Classical spins with Kitaev, pseudo-dipolar and single-ion terms on the honeycomb lattice, with J₁, K₁, P₂ and A

The infinite honeycomb lattice consists of the integer points (x, y) with x − y not divisible by 3, with metric R² = x² + xy + y². Each site has a classical unit vector S in three dimensions, and each pair of class 1 has the energy J₁ S·S′ + K₁ S_γS′_γ and each pair of class 2 has the energy P₂(n·S)(n·S′). For the separation (x, y) from S to S′, n is the shortest integer vector along (x + y, −x, −y), and γ is the axis on which n vanishes. Each site adds A(S_x + S_y + S_z)².

class | R² | example | pairs per site
1 | 1 | (1,0) to (0,1) | 3/2
2 | 3 | (2,0) to (0,1) | 3

Bound the ground-state energy per site, E₀, for (J₁, K₁, P₂, A) = (−1, 3, −2, −3), (1, 5, −2, 2), (−6, −1, 1, 2) and (1, −5, −1, −3).

Decimal bounds are rounded outwards (lower ones down, upper ones up). Gaps come from the printed bounds.

The Luttinger–Tisza method relaxes |S| = 1 on every site to ⟨|S|²⟩ = 1 on average. The energy is then a quadratic form in Fourier modes, so E₀ ≥ min λ(k), where λ is the lowest eigenvalue of Λ = ½ Σ M e^(ik·r), summed over the separations r from one sublattice to another, with M the matrix of a bond S·MS′ (and twice the single-ion matrix at r = 0). Here k·r = ux + vy, and the sublattices are those of (0,1) and (1,0). The nonzero upper entries are
Λ(1x,1x) = Λ(2x,2x) = P₂(cos(2u−v) + 4cos(u+v) + cos(u−2v)) + A
Λ(1x,1y) = Λ(2x,2y) = −P₂(2cos(2u−v) + 2cos(u+v) − cos(u−2v)) + A
Λ(1x,1z) = Λ(2x,2z) = P₂(cos(2u−v) − 2cos(u+v) − 2cos(u−2v)) + A
Λ(1x,2x) = (1/2)J₁(e^(i(u−v)) + e^(iv) + e^(−iu)) + (1/2)K₁ e^(i(u−v))
Λ(1y,1y) = Λ(2y,2y) = P₂(4cos(2u−v) + cos(u+v) + cos(u−2v)) + A
Λ(1y,1z) = Λ(2y,2z) = −P₂(2cos(2u−v) − cos(u+v) + 2cos(u−2v)) + A
Λ(1y,2y) = (1/2)J₁(e^(i(u−v)) + e^(iv) + e^(−iu)) + (1/2)K₁ e^(iv)
Λ(1z,1z) = Λ(2z,2z) = P₂(cos(2u−v) + cos(u+v) + 4cos(u−2v)) + A
Λ(1z,2z) = (1/2)J₁(e^(i(u−v)) + e^(iv) + e^(−iu)) + (1/2)K₁ e^(−iu)

Symmetric points of the zone, with some exact eigenvalues, are:
k₁ = (0°, 0°): (6A − 3J₁ − K₁)/2, (3J₁ + K₁ + 6A)/2, (18P₂ − 3J₁ − K₁)/2 (×2), (3J₁ + K₁ + 18P₂)/2 (×2)
k₂ = (120°, 0°): (−K₁ − 9P₂)/2, (K₁ − 9P₂)/2, and four more
k₃ = (120°, 60°): (−J₁ − K₁ − 18P₂)/2, (J₁ + K₁ − 18P₂)/2, and four more

For (−1, 3, −2, −3), the largest singular value of M is 2 in class 1 and 12 in class 2, and the single-ion term is at least −9, so term by term E₀ ≥ −(3/2)·2 − 3·12 − 9 = −48.
In floating point, λ = −18, −9.1241, −9.7321 at the symmetric points. The least found is −18.0212, at k = (1.6°, −1.6°). A grid of N steps along each reciprocal period misses at most B(2π/N)²/8, where B sums bounds on Λ's second derivatives in those phases. With B = 439/9, the grids N = 8, 64, 8192 (refined only where needed, in interval arithmetic) have the least λ = −18, −18.0207, −18.0212, and so prove E₀ ≥ −21.8, −18.080, −18.0213, in 0.3 s. The eigenvector there is linearly polarized.
Coplanar spins with periods (1,1), (−1,2), pointing along [−1,1,0] at (1,0); [0,1,−1] at (0,1), have energies per site, coupling by coupling, of (−3/4, 3/4, −18, 0) and E = −18. So −18.0213 ≤ E₀ ≤ −18. Relative to the size of the upper bound, the gaps were 167% (terms) and 0.12% (Luttinger–Tisza).

For (1, 5, −2, 2), the largest singular value of M is 6 in class 1 and 12 in class 2, and the single-ion term is at least 0, so term by term E₀ ≥ −(3/2)·6 − 3·12 = −45.
Here λ = −22, 4.5845, −6.7284 at the symmetric points. The least found is −22, at k₁. With B = 443/9, the grids N = 8, 64, 8192 each have the least λ = −22, and so prove E₀ ≥ −25.8, −22.060, −22.0001.
Collinear spins with periods (1,1), (−1,2), pointing along [−1,0,1] at (1,0); [1,0,−1] at (0,1), have energies (−3/2, −5/2, −18, 0) and E = −22. So −22.0001 ≤ E₀ ≤ −22. The gaps were 105% (terms) and 0.00045% (Luttinger–Tisza, all from the grid and rounding).

For (−6, −1, 1, 2), the largest singular value of M is 7 in class 1 and 6 in class 2, and the single-ion term is at least 0, so term by term E₀ ≥ −(3/2)·7 − 3·6 = −57/2.
Here λ = −7/2, −5, −25/2 at the symmetric points. The least found is −25/2, at k₃. With B = 253/9, the grids N = 8, 64, 8192 each have the least λ = −25/2, and so prove E₀ ≥ −14.7, −12.534, −12.5001, in 0.1 s.
Collinear spins with periods (1,1), (3,−3), pointing along [0,1,−1] at (1,0), (2,0); [0,−1,1] at (0,1), (0,2), have energies (−3, −1/2, −9, 0) and E = −25/2. So −12.5001 ≤ E₀ ≤ −25/2. The gaps were 128% (terms) and 0.00080% (Luttinger–Tisza, all from the grid and rounding).

For (1, −5, −1, −3), the largest singular value of M is 4 in class 1 and 6 in class 2, and the single-ion term is at least −9, so term by term E₀ ≥ −(3/2)·4 − 3·6 − 9 = −33.
Here λ = −10, −9.4481, −10 at the symmetric points. The least found is −10.3025, at k = (26.8°, −26.8°). With B = 25, the grids N = 8, 64, 8192 have the least λ = −10.2968, −10.3023, −10.30249, and so prove E₀ ≥ −12.3, −10.333, −10.3025, in 0.7 s. The eigenvector there is elliptical, with axis ratio 0.35 on the first sublattice.
Coplanar spins, optimized in the 8-site cell with periods (1,1), (6,−6) (directions not listed), have energies (0.87032, −2.38518, −0.59494, −8.10759) and E ≤ −10.2173. So −10.3025 ≤ E₀ ≤ −10.2173. The gaps were 223% (terms) and 0.83% (Luttinger–Tisza).